Three spinless fermions on a ring with a lattice of two wells

Three spinless fermions (ħ = m = 1) move in the continuum on a ring of circumference 4, with −2 ≤ x ≤ 2, in the potential v(x) = −2 cos(πx). They have the Rydberg-dressed repulsion w(r) = 1/[1 + r⁶] along the chord r = (4/π)|sin(πΔx/4)|. E is the lowest level without flux. What does a flux Φ of half a quantum do?

Bounds, including those on w and one-particle levels, are rounded outwards (lower ones down, upper ones up). Gaps come from the printed numbers.

The lowest one-particle levels are:
Φ | orbital | free wavenumber | energy to first order in v | certified at least
0 | 1 | 0 | 0 + 0 | −0.380
0 | 2, 3 | ±(1/2)π | 1.234 + 0 ± 1.000 | 0.142, 2.121
0 | 4, 5 | ±π | 4.935 + 0 ± 0 | 4.867, 5.246
½ | 1, 2 | ±(1/4)π | 0.308 + 0 ± 0 | −0.167, −0.167
½ | 3, 4 | ±(3/4)π | 2.776 + 0 ± 0 | 3.032, 3.032
Dropping w gives E ≥ −0.380 + 0.142 + 2.121 = 1.883, and w ≥ w(4/π) ≥ 0.190 for each of three pairs raises that to 2.453.

A preliminary trial state gives E ≤ 3.33. Bazley's inequality w ≥ P[P(w + c)⁻¹P]⁻¹P − c holds for any projection P and shift c > 0. If P keeps the orbital products with energy under the cutoff 3.33 + 3c, all others stay at or above 3.33, and a finite matrix gives the bound. Projected singly, the pairs in the orbitals (1,2,3), even or odd under exchange, would trade means for harmonic means:
pair | number | ⟨w⟩ | 1/⟨1/(w + 0.3)⟩ − 0.3
(1,2) odd | 1 | 0.621 − 0.305 ≈ 0.316 | 0.280
(1,3) odd | 1 | 0.632 − 0.142 ≈ 0.490 | 0.400
(2,3) odd | 1 | 0.635 + 0.008 ≈ 0.643 | 0.563
First order is about 1.883 + 0.316 + 0.490 + 0.643 ≈ 3.332. The cutoff 4.23 keeps one state and gives 3.139. The best trial state's main configurations in the first eight orbitals have these uncertified weights.
orbitals | energy | in that matrix's lowest state | in the best trial state
(1,2,3) | −0.380 + 0.142 + 2.121 = 1.883 | 1.0000 | 0.9991
(1,4,5) | −0.380 + 4.867 + 5.246 = 9.733 | left out | 0.0008
all others | – | under 0.0005 | 0.0001

Rayleigh–Ritz gives upper bounds, and gaps are relative to w's effect, 1.44.
c | cutoff | states | lower | upper | gap | time
0.3 | 4.23 | 1 | 3.13 | 3.34 | 15% | 40 ms
1 | 6.33 | 3 | 3.254 | 3.333 | 5.5% | 30 ms
3 | 12.33 | 12 | 3.3242 | 3.3255 | 0.090% | 30 ms
7 | 24.33 | 40 | 3.32493 | 3.32528 | 0.024% | 30 ms
15 | 48.33 | 128 | 3.325188 | 3.325199 | 0.00076% | 40 ms
At the fixed cutoff 24.33, c = 0.35 gives 3.32267, c = 3.5 gives 3.32465, c = 7 gives 3.32493 and c = 7.7 gives only the omitted states' 24.33 − 3 × 7.7 = 1.23. Altogether 3.325188 ≤ E ≤ 3.325199.

The same method encloses the other state.
state | bound without w | main orbitals and weight | lower | upper | minus E
lowest level at Φ = ½ | 2.698 | degenerate | 4.147284 | 4.147298 | [0.822085, 0.822110]
The flux raises the ground state by between 0.822085 and 0.822110.

Other repulsions give:
w | ground state at Φ = 0 | at Φ = ½ | shift
0.1/[1 + r⁶] | [2.02900, 2.02901] | [2.84491, 2.84492] | [0.81590, 0.81592]
0.25/[1 + r⁶] | [2.24585, 2.24586] | [3.06283, 3.06284] | [0.81697, 0.81699]
0.5/[1 + r⁶] | [2.60653, 2.60654] | [3.42525, 3.42526] | [0.81871, 0.81873]
1.5/[1 + r⁶] | [4.04048, 4.04049] | [4.86580, 4.86581] | [0.82531, 0.82533]